Closed-walk bounds for the Γ-matrix Kitaev model on a modulated square lattice, K = (2, 3, 2, 1)

Spins 3/2, each with five anticommuting Hermitian matrices Γ that square to 1, sit on an infinite square lattice with a periodic pattern of couplings. Its 2D cell has four sites (A1 to A4), and A2(−1,0) is A2 shifted by (−1,0) cells. Each cell's eight bonds form four symmetry classes:
class 1, K₁ = 2: A1–A2, A3–A4 (making dimers)
class 2, K₂ = 3: A1–A2(−1,0), A3–A4(1,0) (making dimers)
class 3, K₃ = 2: A1–A3(−1,−1), A2–A4(0,−1) (making dimers)
class 4, K₄ = 1: A1–A4, A2–A3 (making dimers)
A site uses a different Γ for each of its bonds in H = Σ K ΓᵢΓⱼ. Bound the ground-state energy per site, e, without assuming a flux sector.

Bounds are rounded outwards (lower ones down, upper ones up). Gaps come from the printed bounds.

Kitaev's mapping turns H into free Majorana fermions with conserved bond signs uᵢⱼ = −uⱼᵢ = ±1. For the best signs, e = −⟨|ε|⟩/2, averaged over the eigenvalues ε of Mᵢⱼ = iKuᵢⱼ. Row sums show |ε| ≤ 8. The moments μₙ = ⟨εⁿ⟩ count closed walks, and odd loops cancel against their reverses. Let w₁, w₂, w₃, w₄, w₅, w₆, w₇ be the mean product of iu around these loops, from −1 (π flux) to 1:
w₁: A1–A2–A4(0,−1)–A3(−1,−1), two squares a cell
w₂: A1–A4–A3(−1,0)–A2(−1,0), one square a cell
w₃: A1–A2–A3–A4, one square a cell
w₄: A1–A2–A1(1,0)–A3(0,−1)–A4(0,−1)–A3(−1,−1), two hexagons a cell
w₅: A1–A2–A3–A4–A3(−1,0)–A2(−1,0), two hexagons a cell
w₆: A1–A4–A2(0,1)–A1(0,1)–A3(−1,0)–A2(−1,0), two hexagons a cell
w₇: A1–A4–A3–A2–A4(0,−1)–A3(−1,−1), two hexagons a cell
With ΣK² = 18 at A1,
  μ₂ = 18
  μ₄ = 534 + 96w₁ + 18w₂ + 8w₃
  μ₆ = 18564 + 7344w₁ + 1404w₂ + 744w₃ + 864w₄ + 216w₅ + 144w₆ + 144w₇
  μ₈ = 701672 + 427392w₁ + 85176w₂ + 49616w₃ + 89856w₄ + 23328w₅ + 18048w₆ + 17088w₇ + 31696v
where −1 ≤ v ≤ 1 averages the 36 further loops a cell that 8 steps can trace.

Cauchy–Schwarz gives e ≥ −√μ₂/2 ≥ −2.1214. An even polynomial that touches t = |ε| from above at 3 and 5 uses more:
  17775 + 3811t² − 83t⁴ + t⁶ − 15360t = (t − 3)²(t − 5)²(79 + 16t + t²) ≥ 0.
Averaging gives 15360⟨|ε|⟩ ≤ 60615 − 624w₁ − 90w₂ + 80w₃ + 864w₄ + 216w₅ + 144w₆ + 144w₇, which is at most 62777, at w₁ = −1, w₂ = −1, w₃ = 1, w₄ = 1, w₅ = 1, w₆ = 1 and w₇ = 1. So e ≥ −62777/30720 > −2.0436.

For a trial sector, take u = 1 along each bond as listed, but −1 on A2–A4(0,−1), repeated in every cell. Then w₁ = −1, w₂ = −1, w₃ = −1, w₄ = 1, w₅ = 1, w₆ = 1 and w₇ = 1, and this sector has μ₄ = 412 and μ₆ = 10440. Hölder's inequality gives e ≤ −√(μ₂³/μ₄)/2 ≤ −1.8811, and polynomials under |ε| of degree 8 and 60 give −1.9812 and −2.0198. An uncertified band sum is −2.0199.

Any even polynomial above |ε| on [0, 8] bounds e from below once every loop is given its worst flux. A linear program picks one of each degree, and Sturm's theorem checks it. The last two columns describe the uncertified optimum, and like the gap they use the loop relations.
degree | loop types | e ≥ | with loop relations | relative gap to −2.0198 | touches at t | w₁, w₂, w₃, w₄
2 | 0 | −2.1214 | −2.1214 | 5.0% | 4.2 | –
4 | 3 | −2.0851 | −2.0851 | 3.2% | 4.0, 8.0 | −1, −1, −1
6 | 7 | −2.0389 | −2.0375 | 0.88% | 2.8, 5.2 | −1, −1, −1, 1
8 | 20 | −2.0389 | −2.0340 | 0.70% | 2.6, 5.1, 8.0 | −1, −1, −1, 1
10 | 75 | −2.0389 | −2.0261 | 0.31% | 2.2, 4.5, 5.7 | −0.98, −0.98, −0.98, 1
Loops of types 1 and 3 merge into one of type 7, whose sign is their product. That relation requires −w₁ + w₃ + w₇ ≤ 1. Without the relations, the optimum at degree 6 has w₁ = −1, w₃ = 0.21 and w₇ = 1, which makes the left side 2.21.

The best lower bound is the table's entry for degree 10 with loop relations, from a separate polynomial that isn't printed. So −2.0261 ≤ e ≤ −2.0198. At degree 10 with the loop relations, w₁ ≥ −0.88 would force e ≥ −2.0197, so over 94% of those squares have π flux; and w₂ ≥ −0.54 would force e ≥ −2.0196, so over 77% of those squares have π flux; and w₃ ≥ −0.32 would force e ≥ −2.0196, so over 66% of those squares have π flux. Only w₁, w₂ and w₃ were tested in this way.